A strict-correlation bound on the ground state of six electrons hopping on 8 sites of a square lattice

A finite lattice model has six spin-½ electrons, at most two per site. The sites are A (0,0), B (1,0), C (2,0), D (0,1), E (2,1), F (1,2), G (2,2), H (1,3):

  A B C
  D   E
    F G
    H

The Coulomb pair energy 60/r is rounded to w = 60, 42, 30, 27, 21, 20, 19 at squared distances r² = 1, 2, 4, 5, 8, 9, 10. A pair on one site has w = 180. A trap 3r² around E gives the rounded site energies v = A 15, B 6, C 3, D 12, E 0, F 6, G 3, H 15. With n_i counting the particles on site i, the Hamiltonian is Ĥ = T + Σ v_i n_i + W, where W is the total repulsion and T hops with amplitude −t = −3 along the bonds AB, AD, BC, CE, EG, FG, FH. E₀ is its lowest eigenvalue.

Bounds are rounded outwards (lower ones down, upper ones up). Gaps come from the printed numbers.

The pair energies are
    A   B   C   D   E   F   G   H
A 180  60  30  60  27  27  21  19
B     180  60  42  42  30  27  20
C         180  27  60  27  30  19
D             180  30  42  27  27
E                 180  42  60  27
F                     180  60  60
G                         180  42
H                             180

Upper bounds. Without hopping, the best configuration (list of occupied sites) is ACDEGH, with repulsion 506 and site energy 48, so E₀ ≤ 554. A trial vector from diagonalizing 3136 states of least |S_z| gives E₀ ≤ 551.94, with ⟨n⟩ = A 0.99, B 0.03, C 0.99, D 1.00, E 1.00, F 0.02, G 0.98, H 1.00 (rounding makes them total 6.01). Gaps are relative to the 2.06 that hopping gains.

Lower bounds. For any potential u, Ĥ = (T + Σ (v_i + u_i) n_i) + (W − Σ u_i n_i). The first part describes free fermions, and is at least the sum of its lowest filled levels, which are rounded down here. The second is classical, and is at least its minimum over the 784 configurations.
1. Take u = 0. The filled levels sum to −2·3.37 + 2·0.94 + 2·3.37 = 1.88. The classical minimum is 506, at ACDEGH. So E₀ ≥ 507.88 (gap 2139%).
2. Take u = −v, which leaves bare hopping. The filled levels sum to −2·5.64 − 2·4.60 − 2·3.00 = −26.48. The classical minimum is 506 + 48 = 554, at ACDEGH. So E₀ ≥ 527.52 (gap 1185%).
3. Take the mean field of the trial occupations, Σ_{j≠i} w_ij ⟨n_j⟩ + 90⟨n_i⟩, rounded and shifted: u = (23, 28, 32, 37, 69, 34, 45, 0). The filled levels sum to 2·14.64 + 2·30.56 + 2·35.84 = 162.08. The classical minimum is 506 − 206 = 300, at ACDEGH. So E₀ ≥ 462.08 (gap 4362%).
4. Maximize over u, which is Kohn–Sham theory with the strictly correlated functional, and round: u = (2, 20, 12, 4, 15, 25, 12, 0). The filled levels sum to 2·10.46 + 2·13.06 + 2·14.09 = 75.22. The classical minimum is 511 − 50 = 461, at ABCDGH (tied with ABCFGH and ACDEGH). So E₀ ≥ 536.22 (gap 763%).

Before u is rounded, mixtures of the free ground states and of the classical minima share one density, A 1.00, B 0.11, C 1.00, D 0.90, E 0.89, F 0.10, G 1.00, H 1.00 (uncertified). The determinant of the filled levels is itself a trial state, with energy at most 723.5, which is worse than not hopping at all. The gap of 15.72 has two sources: the trial vector lies 14.30 above step 4's sum of levels and 1.42 above its classical minimum. Eight of the vector's likeliest configurations are
configuration | repulsion W | Σu | W − Σu above its minimum | probability
ACDEGH | 506 | 45 | 0 | 0.943
ACDEFH | 524 | 58 | 5 | 0.019
BCDEGH | 540 | 63 | 16 | 0.013
ABDEGH | 531 | 53 | 17 | 0.011
ACDEFG | 570 | 70 | 39 | 0.0028
ACCDGH | 588 | 42 | 85 | 0.0020
ABCDGH | 511 | 50 | 0 | 0.0017
AACEGH | 612 | 43 | 108 | 0.0015

Changing the hopping, with u optimized anew and each gap relative to that hopping's gain:
t | E₀ ≥, with u = 0 | E₀ ≥, best u | E₀ ≤ | gap
1 | 516.6 | 548.775 | 553.772 | 2192%
3 | 507.8 | 536.22 | 551.94 | 763%
10 | 455.9 | 483.16 | 531.76 | 219%
30 | 283.2 | 316.33 | 409.76 | 65%
100 | −333.2 | −288.79 | −163.97 | 17%